Relaxation rate of a birth–death process with pairwise autocatalysis

A count n = 0, 1, 2, … rises by one at rate b(n) = 16 + 0.2n(n − 1) (inflow + pairwise autocatalysis) and falls by one at rate d(n) = 2n(n − 1) + min(n, 6) (pairwise competition + service). Bound the generator's gap Δ, with no cut-off on n.

Bounds are rounded outwards (lower ones down, upper ones up), and the constant B in Hardy's inequality is rounded up. Percentages come from the printed bounds.

For any observable f, the differences f(n+1) − f(n) decay under a tridiagonal matrix whose row n is −d(n), a(n) = b(n) + d(n+1), −b(n+1). Constants drop out, so its lowest level is Δ. A positive trial vector with successive ratios v(n) gives Chen's Barta-type bound Δ ≥ inf κ(n), κ = a(n) − d(n)/v(n−1) − b(n+1)v(n).
With v = 1, κ = 3.6n for n ≥ 6, and runs 1, 4.6, 8.2, 11.8, 15.4, 19, …. Its least value is at n = 0, so Δ ≥ 1.

From π(n+1)/π(n) = b(n)/d(n+1), the equilibrium π runs 0.0066, 0.1057, 0.2820, 0.3083, 0.1894, 0.0774, 0.0235, 0.0057, …, with median 3. Hardy's inequality gives Δ ≥ 1/(4B), where B is the largest product of a tail's probability and the resistance Σ1/(πb) between it and the median. From the unrounded π, the largest on each side are 0.112341 × 0.807375 for n ≤ 1 and 0.297436 × 0.188600 for n ≥ 4. So Δ ≥ 1/(4 × 0.0908) ≥ 2.75.

To force κ ≥ x, take p(n) = b(n+1)v(n) from the pivots p(n) = a(n) − x − b(n)d(n)/p(n−1):
n | b | d | a | p at x = 9.7, rounded down | at 9.9, up
0 | 16 | 0 | 17 | 7.3 | 7.1
1 | 16 | 1 | 22 | 10.1 | 9.85
2 | 16.4 | 6 | 31.4 | 11.9 | 11.6
3 | 17.2 | 15 | 45.2 | 13.8 | 13.1
4 | 18.4 | 28 | 63.4 | 16.3 | 14.2
5 | 20 | 45 | 86 | 21 | 12.8
6 | 22 | 66 | 112 | 33.1 | −11.3
7 | 24.4 | 90 | 142.4 | – | –
As p(6) ≥ b(7), continue with v = 1. Then κ(7 + j) − 9.7 ≥ 3.6j + 15.5 ≥ 0, so Δ ≥ 9.7. The pivot −11.3 shows that a finite block has a level at or below 9.9, so Δ ≤ 9.9.

The same two tests, with x optimized:
pivots kept | tail v | Δ ≥ | Δ ≤ | width over the best upper bound | seconds
2 | 1 | 4.33 | 14.8 | 107% | 0.03
3 | 1 | 6.91 | 12.9 | 61% | 0.03
5 | 1 | 9.44 | 10.40 | 9.8% | 0.03
6 | 1 | 9.710 | 9.99 | 2.9% | 0.03
8 | 1 | 9.7869 | 9.802 | 0.15% | 0.03
9 | 1 | 9.78953 | 9.7922 | 0.027% | 0.03
11 | 1 | 9.79001 | 9.79009 | <0.001% | 0.03

So 9.79001 ≤ Δ ≤ 9.79009, a width of under 0.001% of the upper bound. Hardy reaches 28% of that bound, and v = 1 reaches 10%. The test function n has ⟨b⟩/Var n ≈ 17.45/1.601, about 1.11 times that bound (uncertified).